A two-dimensional trion with unlike holes: a moment bootstrap for the energy, and which identities to add

Particles 1, 2 and 3 move in the xy plane with masses 4, 20 and 1 and charges 1, 1 and −1, and their centre of mass is at rest. The distances of 1 and 2 from 3 are a and b, and from each other u. Throughout, ∇² stands for Σ∇ᵢ²/mᵢ and ∇f·∇g for Σ∇ᵢf·∇ᵢg/mᵢ, summed over the moving particles. E is the ground-state energy. In units with ħ = 1, in which the Coulomb energy of unit charges at unit distance is 1,
  H = −∇²/2 + V, with V = −1/a − 1/b + 1/u.
A large variational calculation gives E ≈ −2.11406 (computed), and the continuum starts at −40/21. The task is to prove a lower bound without a basis set.

The configurations are |a − b| ≤ u ≤ a + b. The cosines of the triangle's angles at 1, 2 and 3 are c₁ = (a² + u² − b²)/(2au), c₂ = (b² + u² − a²)/(2bu) and c = (a² + b² − u²)/(2ab). The lowest state is unique and has no nodes, so it is a function of a, b and u. With Δ = ∇²,
  |∇a|² = 5/4, |∇b|² = 21/20, |∇u|² = 3/10, ∇a·∇b = c, ∇a·∇u = c₁/4, ∇b·∇u = c₂/20, Δa = 5/(4a), Δb = 21/(20b), Δu = 3/(10u).

Let ψ be the lowest state, ⟨X⟩ the mean of X with weight |ψ|², and g = ∇ ln ψ. For any function f, ⟨f(H − E)⟩ = 0, which after integrating by parts reads
  ⟨f|g|²/2 + f(V − E) − Δf/4⟩ = 0.
For any vector field Y, integrating by parts gives
  ⟨Y·g + div Y/2⟩ = 0,
where div(h∇v) = ∇h·∇v + hΔv. Here Y and ∇f must stay bounded near the charges, have no jumps, and grow at most like a power, so that no boundary term is left. The bootstrap keeps a few of these identities, forgets that they come from a wave function, and allows any probability distribution of the configuration and of g that satisfies them. The bound is the lowest energy of any allowed distribution. An identity that this distribution already satisfies can't improve it alone. One that it violates may not either, if other distributions tie with it. To prove a bound, add the identities with multipliers, so that f and Y become sums, and κ multiplies the virial theorem, ⟨|g|²/2 − V′/2⟩ = 0, where V′ is the derivative of V with respect to a dilation, which multiplies each term by its degree in length. Completing the square in g gives
  ⟨f(V − E) − κV′/2 − Δf/4 + div Y/2 − |Y|²/(2(f + κ))⟩ ≤ 0, provided that f ≥ 0 and f + κ ≥ 0.
So if the function in these brackets is nowhere negative with E₀ in place of E, then (E − E₀)⟨f⟩ ≥ 0, and E ≥ E₀. “Proved” means that this was verified rigorously for all configurations by Bernstein subdivision. Proved bounds are rounded down, and the gaps and their percentages come from the bounds and E as printed. Limits are for ε → 0⁺, and a vanishing probability can still add to a mean that is large there. The distributions are rounded, so they meet even the kept identities only to within about 3% of their terms.

Each round scans a list of 29 simple identities for single additions, taking each f with its matching Y. It also looks for groups, by adding all the identities up to some degree and, if they gain, dropping the least useful in turn. It sets aside additions that gain too little, are numerically doubtful, or would bring more than 8 new identities or 20 in all. Of the rest it keeps the one with the largest estimate of ln(old gap/new gap)/(n + 1), even if another has a better bound. Here n is the number of identities added, and the gap is to the computed E. Any other additions shown are picked afterwards, and only if their bounds are worse and don't nearly tie. The tests on the distributions also come afterwards, and play no part in the choice.

Start with (1), (2) and (3):
  (1) f = 1: ⟨|g|²⟩/2 − ⟨1/a⟩ − ⟨1/b⟩ + ⟨1/u⟩ − E = 0.
  (2) Y = ∇a: ⟨∇a·g⟩ + 5⟨1/a⟩/8 = 0.
  (3) Y = ∇b: ⟨∇b·g⟩ + 21⟨1/b⟩/40 = 0.
With f = 1 and Y = 1.6∇a + 1.91∇b, E ≥ −6.6 is proved, which leaves a gap of 4.5 to the computed E.
The allowed distribution with the lowest energy is about this one (computed), which no wave function has:
  probability 1 at a = 1, b = 1/ε + 1, u = 1/ε (particle 2 far away, in line on the same side of 3), with g = −1.6∇a − 1.91∇b
  probability 6.9ε at a = 1 + ε, b = ε, u = 1 (particle 2 at 3, in line on the same side of 3), with g = −1.6∇a − 1.91∇b
  probability 5.2ε at a = ε, b = 1 + ε, u = 1 (particle 1 at 3, in line on the same side of 3), with g = −1.6∇a − 1.91∇b

Round 1. Some of the candidate identities, tested on this distribution with E = −6.6:
  (4) f = u: ⟨u|g|²⟩/2 − 3⟨1/u⟩/40 + 1 − ⟨u/a⟩ − ⟨u/b⟩ − E⟨u⟩ = 0.
    Here the left side tends to +∞.
  (5) Y = u∇b: ⟨u∇b·g⟩ + 21⟨u/b⟩/40 + ⟨c₂⟩/40 = 0.
    Here the left side tends to −∞.
  (6) Y = b∇a: ⟨b∇a·g⟩ + 5⟨b/a⟩/8 + ⟨c⟩/2 = 0.
    Here the left side tends to −∞.
  (7) Y = b∇b: ⟨b∇b·g⟩ + 21/20 = 0.
    Here the left side tends to −∞.
  (8) f = a: ⟨a|g|²⟩/2 − 5⟨1/a⟩/16 − 1 − ⟨a/b⟩ + ⟨a/u⟩ − E⟨a⟩ = 0.
    Here the left side is 6.57 − 1.94 − 1.00 − 6.90 + 0 + 6.60 ≈ 3.33.
  (9) Y = a∇b: ⟨a∇b·g⟩ + 21⟨a/b⟩/40 + ⟨c⟩/2 = 0.
    Here the left side is −3.61 + 3.62 + 0.50 ≈ 0.51.
  (10) Y = ∇u: ⟨∇u·g⟩ + 3⟨1/u⟩/20 = 0.
    Here the left side is 0.305 + 0 ≈ 0.305.
  (11) The virial theorem, from ⟨[H, G]⟩ = 0 for the generator G of dilations: ⟨|g|²⟩/2 − ⟨1/a⟩/2 − ⟨1/b⟩/2 + ⟨1/u⟩/2 = 0.
    Here the left side is 6.57 − 3.10 − 3.45 + 0 ≈ 0.02.
  (12) Y = a∇a: ⟨a∇a·g⟩ + 5/4 = 0.
    Here the left side is −3.91 + 1.25 ≈ −2.66.
Adding identities to those kept so far would give (computed):
  (4), (5), (6), (7), (8) and (9): E ≥ −2.9
  (10): no gain (meaning under about 1% of what is left to gain)
  (11): no gain
  (8), (9) and (12): no gain
Keep (4), (5), (6), (7), (8) and (9). Leaving one of them out would give, for example (computed):
  (4), (5), (6), (7) and (8) alone: E ≥ −3.4
  (4), (5), (6), (8) and (9) alone: E ≥ −4.5
With f = 1 + 1.3a + 1.6u and Y = (2.32 + 2.8b)∇a + (2 + 3a − 3b + 3u)∇b, E ≥ −2.96 is proved, which leaves a gap of 0.85.
The allowed distribution with the lowest energy is about this one (computed), which no wave function has:
  probability 0.55 at a = 0.16, b = 0.5, u = 0.5 (81° apart as seen from 3), with g = −1.85∇a − 1.24∇b
  probability 0.45 at a = 0.67, b = 0.15, u = 0.52 (in line on the same side of 3), with g = −1.01∇a − 1.89∇b
  probability 0.26ε² at a = ε², b = ε + ε², u = ε (both at 3, in line on the same side of 3), with g = −2.32∇a − 2∇b
  probability 0.2ε² at a = 1/ε², b = 1/ε² + 1/ε, u = 1/ε (both far away, in line on the same side of 3), with g = −2.15∇a
  probability 0.026ε² at a = ε + ε², b = ε², u = ε (both at 3, in line on the same side of 3), with g = −2.32∇a − 2∇b

Round 2. Some of the candidate identities, tested on this distribution with E = −2.96:
  (10) as above.
    Here the left side is −0.144 + 0.295 ≈ 0.151.
  (13) f = b: ⟨b|g|²⟩/2 − 21⟨1/b⟩/80 − 1 − ⟨b/a⟩ + ⟨b/u⟩ − E⟨b⟩ = 0.
    Here the left side is 1.79 − 1.08 − 1.00 − 1.82 + 0.68 + 1.61 ≈ 0.18.
  (14) Y = u∇a: ⟨u∇a·g⟩ + 5⟨u/a⟩/8 + ⟨c₁⟩/8 = 0.
    Here the left side is −1.43 + 1.29 + 0.07 ≈ −0.07.
  (12) as above.
    Here the left side is −1.71 + 1.25 ≈ −0.46.
  (11) as above.
    Here the left side is 3.81 − 2.18 − 2.06 + 0.98 ≈ 0.55.
Adding identities to those kept so far would give (computed):
  (10): E ≥ −2.90
  (13): no gain
  (12) and (14): E ≥ −2.69
  (11): E ≥ −2.89
  (12): E ≥ −2.79
  (14): no gain
Keep (12) and (14). With f = 1 + 0.1a + 2.4u and Y = (1.66 − 2a + 2b + 2u)∇a + (1.91 + 2.6a − 2.4b + 2.5u)∇b, E ≥ −2.71 is proved, which leaves a gap of 0.60.
One more round was tried, but did not end in a better proved bound.

With 11 identities, the gap is 13% of the first one.